Bounds on the charge gap of heptalene in the Hubbard model

The molecule is C₁₂H₁₀, with the SMILES C1=CC=C2C=CC=CC=C2C=C1. Its 12 carbons, numbered in that order, have one π orbital each, and the 13 bonds are 1–2–…–12, 1–12 and 4–10. The Hamiltonian is H = −t Σ hᵢⱼ + U Σ nᵢ↑nᵢ↓, where hᵢⱼ = Σσ (c†ᵢσ cⱼσ + h.c.) hops along a bond. Here t = 1 and U = 3, so energies are in units of t.

E(N) is the lowest energy of this finite lattice model with N π electrons and any spin. We bound Δ = E(13) + E(11) − 2E(12), the model's ionization energy less its electron affinity.

Bounds are rounded outwards (lower ones down, upper ones up). Differences and percentages come from the printed numbers.

The Hückel levels are −2.2784, −1.7321, −1.4812, −1.3174, −1, 0, 0.3111, 0.7046, 1, 1.7321, 1.8912 and 2.1701, so 12 free electrons close a shell below a gap of 0.3111. Atom by atom, the frontier orbitals are (0.41, 0, −0.41, 0, 0.41, 0, −0.41, 0, 0.41, 0, −0.41, 0) at 0 and (0, 0.41, −0.13, −0.37, −0.13, 0.41, 0, −0.41, 0.13, 0.37, 0.13, −0.41) at 0.3111.

energy | N = 11 | N = 12 | N = 13 | second difference
free electrons | −15.6182 | −15.6182 | −15.3071 | 0.3111
least interaction energy | 0 | 0 | 3 | 3
best determinant found (upper bounds) | −8.518 | −7.332 | −5.201 | 0.945
Lanczos vector (upper bounds) | −9.872 | −8.533 | −6.577 | 0.617

The Lanczos vectors have spins 1/2, 0 and 1/2. To prove Δ > 0, lower bounds on E(11) and E(13) must add up to more than 2×(−8.533) = −17.066. For each N we minimize ⟨H⟩ over moments for which ⟨A†B⟩ is a positive semidefinite matrix and ⟨A†(Σnᵢ − N)⟩ = 0, averaging over the four permutations of the atoms that preserve H, and verify the dual solution in interval arithmetic. For N = 11 and 13 every multiplet has a member with total Sᶻ = ½, so that is fixed too. Rung 0 draws A and B from 1, cᵢσ, nᵢ, nᵢ↑nᵢ↓, cᵢ↑cᵢ↓ and the spins Sᵢ, and each later rung adds a family, all together with adjoints, spin-rotated images and i ↔ j.

rung | added | most moments | seconds | E(11) ≥ | E(12) ≥ | E(13) ≥ | Δ ≥ | Δ ≤
0 | – | 261 | 0.7 | −15.619 | −15.461 | −12.308 | −10.861 | 14.473
1 | nᵢ↓cᵢ↑ on the 12 atoms | 371 | 0.8 | −10.838 | −9.765 | −7.768 | −1.540 | 3.081
2 | Sᶻᵢcⱼ↑ + S⁻ᵢcⱼ↓ on the 13 bonds | 810 | 3.9 | −10.372 | −9.179 | −7.206 | −0.512 | 1.909
3 | Sᶻᵢcₖ↑ + S⁻ᵢcₖ↓ on the 16 pairs i, k two bonds apart | 1781 | 20 | −10.227 | −8.989 | −7.059 | −0.220 | 1.529
4 | c†ⱼ↓cᵢ↑cᵢ↓ on the 13 bonds | 2773 | 49 | −10.214 | −8.985 | −7.043 | −0.191 | 1.521
5 | c†ᵢσ cⱼσ′ and cᵢσ cⱼσ′ on the 13 bonds | 3334 | 68 | −10.186 | −8.971 | −7.013 | −0.133 | 1.493

No rung decides the sign of Δ, which the trial states put at 0.617. The last brackets on the three energies are 0.314, 0.438 and 0.436 wide, which makes that on Δ 1.626 wide, or 264% of the trial states' |Δ|.

Rung 4 gives these bounds when it is told less about the sector.

rung 4 with | E(11) ≥ | E(12) ≥ | E(13) ≥ | Δ ≥ | Δ ≤
no condition on Sᶻ | −10.262 | −8.985 | −7.085 | −0.281 | 1.521
only ⟨Σnᵢ⟩ = N | −10.262 | −8.985 | −7.085 | −0.281 | 1.521

These are some of the last rung's uncertified moments, with the symmetry-averaged trial states' in brackets.

moment | N = 11 | N = 12 | N = 13
⟨n₁⟩ | 0.927 (0.937) | 1.000 (0.987) | 1.081 (1.091)
⟨n₂⟩ | 0.919 (0.914) | 1.000 (1.006) | 1.077 (1.065)
⟨n₃⟩ | 0.923 (0.932) | 1.001 (0.995) | 1.090 (1.104)
⟨n₄⟩ | 0.888 (0.871) | 0.997 (1.012) | 1.085 (1.072)
Σ⟨nᵢ↑nᵢ↓⟩ | 1.232 (1.367) | 1.533 (1.599) | 2.176 (2.347)

For other values of U rung 3 gives:

U | E(11) | E(12) | E(13) | Δ ≥ | trial Δ | Δ ≤
1 | [−13.391, −13.324] | [−12.876, −12.776] | [−12.106, −12.009] | 0.055 | 0.219 | 0.419
2 | [−11.616, −11.413] | [−10.713, −10.359] | [−9.387, −9.103] | −0.285 | 0.202 | 0.910
4 | [−9.152, −8.662] | [−7.627, −7.126] | [−5.037, −4.390] | 0.063 | 1.200 | 2.202
8 | [−6.692, −5.960] | [−4.490, −4.070] | [1.321, 2.225] | 2.769 | 4.405 | 5.245
16 | [−4.922, −4.187] | [−2.338, −2.119] | [11.061, 11.921] | 10.377 | 11.972 | 12.410